28 strictly correlated electrons in an exponential dot with an exponential core

In the continuous plane, 28 electrons have a density ρ that is the sum of a part ∝ exp(−2r), holding 1.5, and a part ∝ exp(−r), holding 26.5. Pairs at distance d repel with w = 1/d. V is the least mean repulsion of any plan, a joint distribution of the 28 positions with density ρ.

Bounds on V and on integrals are rounded outwards (lower ones down, upper ones up), and percentages come from the printed numbers unless stated otherwise. The tangent's constant term is rounded down.

For a closed-form bound, project each position stereographically to a unit vector X in three dimensions, with r = 1.2 on the equator. Then 1/d = cc′/|X − X′| for c² = 2.4/(1.44 + r²). By its tangent in |X − X′|² near 1.45², 1/|X − X′| is at least 0.7064 + 0.328 X·X′. The pair sums are squares of Σc and ΣcX less self-terms, and a mean square is at least the squared mean. With ∫ρc ≥ 21.78, ∫ρc² ≤ 19.35 and |∫ρcX| ≥ 0.75, this gives V ≥ ½[0.7064(21.78² − 19.35) + 0.328(0.75² − 19.35)] ≥ 157.

Upper bounds. The mean number N(r) within r is 1, 2, … at r = 0.276, 0.410, 0.523, 0.627, 0.725, 0.821, 0.916, 1.01, 1.11, 1.20, 1.30, 1.40, 1.51, 1.62, 1.73, 1.86, 1.99, 2.13, 2.28, 2.44, 2.63, 2.84, 3.08, 3.37, 3.74, 4.24, 5.08. Cut ρ into 2800 thin annuli of equal weight, deal them into 100 equally likely configurations, optimize each one's angles and rotate it at random. Placing electrons at N(r) = t, 1 + t, 2 + t, … for 0 < t < 1 gives V ≤ 186.292, the zigzag t, 2 − t, 2 + t, 4 − t, 4 + t, … gives 186.083, and annealing the deal gives 185.926 (23 s).

Lower bounds. Suppose w ≥ g = u(r) + u(r′) + Σ_{l≤L} K_l(r, r′) cos lθ at all radii and mutual angles θ, where each kernel K_l is positive semidefinite. Summed over all pairs and self-pairs, its term is a sum of squared multipole moments, which average at least those of ρ (zero for l > 0). So V ≥ 27∫ρu + ½∬ρρK₀ − ½Σ∫ρK_l(r, r). A semidefinite program finds g in 22 radial splines, and interval arithmetic checks it everywhere, lowering it slightly where needed. Gaps to the best plan are relative to its repulsion:
L | unknowns | V ≥ | gap | time | g at r = r′ = 1.6
0 | 253 | 128.783 | 31% | 5 s | 0.312
1 | 506 | 163.337 | 12% | 12 s | 0.441 + 0.193 cos θ
2 | 759 | 176.098 | 5.3% | 14 s | 0.517 + 0.304 cos θ + 0.099 cos 2θ
3 | 1012 | 181.603 | 2.3% | 18 s | 0.569 + 0.384 cos θ + 0.163 cos 2θ + 0.058 cos 3θ
4 | 1265 | 184.036 | 1.0% | 21 s | 0.606 + 0.442 cos θ + 0.212 cos 2θ + 0.097 cos 3θ + 0.034 cos 4θ
6 | 1771 | 185.566 | 0.19% | 38 s | 0.648 + 0.512 cos θ + 0.270 cos 2θ + 0.144 cos 3θ + 0.072 cos 4θ + 0.031 cos 5θ + 0.009 cos 6θ
8 | 2277 | 185.756 | 0.091% | 60 s | 0.663 + 0.537 cos θ + 0.292 cos 2θ + 0.163 cos 3θ + 0.088 cos 4θ + 0.044 cos 5θ + 0.019 cos 6θ + 0.007 cos 7θ + 0.001 cos 8θ
12 | 3289 | 185.764 | 0.087% | 120 s | 0.663 + 0.538 cos θ + 0.293 cos 2θ + 0.164 cos 3θ + 0.088 cos 4θ + 0.044 cos 5θ + 0.019 cos 6θ + 0.007 cos 7θ + 0.002 cos 8θ
Terms of g under 0.0005 in size are left out.

So 185.764 ≤ V ≤ 185.926. What follows is uncertified. In the best plan, multipole fluctuations account for 4% of the unrounded gap (l = 1), 5% (l = 2), 3% (l = 3), 2% (l = 4), 4% (l = 5) and 3% (l = 6). The rest is any other l, w − g on the plan's pairs, and discretization.

The bound's derivative approximates the Kantorovich potential v = δV/δρ; a trap −v would balance the repulsion. The last three columns are averages over the best plan, for an electron at r and for the count within r:
r | N(r) | ρ | v − v(7) | r² × outward force | distance to nearest neighbour | count's variance
0.12 | 0.21 | 4.5 | 19.0 | 0.03 | 0.52 | 0.2
0.21 | 0.61 | 4.0 | 18.7 | 0.16 | 0.52 | 0.2
0.58 | 3.54 | 2.7 | 16.8 | 2.18 | 0.56 | 0.3
0.87 | 6.52 | 1.9 | 14.9 | 5.03 | 0.64 | 0.4
1.2 | 9.98 | 1.4 | 12.7 | 8.84 | 0.76 | 0.6
1.5 | 12.92 | 0.99 | 11.0 | 12.34 | 0.89 | 0.7
1.8 | 15.55 | 0.72 | 9.44 | 15.62 | 1.0 | 0.5
2.2 | 18.50 | 0.48 | 7.67 | 19.33 | 1.1 | 0.4
2.7 | 21.37 | 0.29 | 5.91 | 22.68 | 1.4 | 0.3
3.5 | 24.39 | 0.13 | 3.85 | 25.73 | 1.9 | 0.4
5.7 | 27.41 | 0.014 | 0.897 | 27.38 | 3.6 | 0.4
7 | 27.81 | 0.0038 | 0 | 27.36 | 4.7 | 0.2

How closely the rounded series for g follow w at r = r′ = 1.6 (rounded and not yet lowered, they can slightly exceed it):
θ | w | L = 1 | L = 2 | L = 4 | L = 12
15° | 2.394 | 0.627 | 0.896 | 1.302 | 1.605
30° | 1.207 | 0.608 | 0.830 | 1.078 | 1.167
45° | 0.817 | 0.577 | 0.732 | 0.816 | 0.815
60° | 0.625 | 0.538 | 0.620 | 0.607 | 0.621
75° | 0.513 | 0.491 | 0.510 | 0.485 | 0.511
90° | 0.442 | 0.441 | 0.418 | 0.428 | 0.441
105° | 0.394 | 0.391 | 0.353 | 0.394 | 0.393
120° | 0.361 | 0.345 | 0.316 | 0.359 | 0.360
150° | 0.324 | 0.274 | 0.303 | 0.312 | 0.324
180° | 0.312 | 0.248 | 0.312 | 0.313 | 0.312

Each program's dual is a relaxed pair distribution. In any plan 28 + 2⟨Σ_{i<j} cos lθ⟩ is a mean square, but these distributions need to keep it nonnegative only for l ≤ L:
l | L = 1 | L = 2 | L = 4 | L = 12 | plan
1 | 0.3 | 0.3 | 0.2 | 0.3 | 0.2
2 | −714 | 1.4 | 1.0 | 0.5 | 1.0
3 | 106 | −684 | 1.7 | 3 | 4
4 | 743 | 134 | 8 | 4 | 1.5
5 | −98 | 71 | −541 | 5 | 7
6 | −646 | 670 | 170 | 15 | 9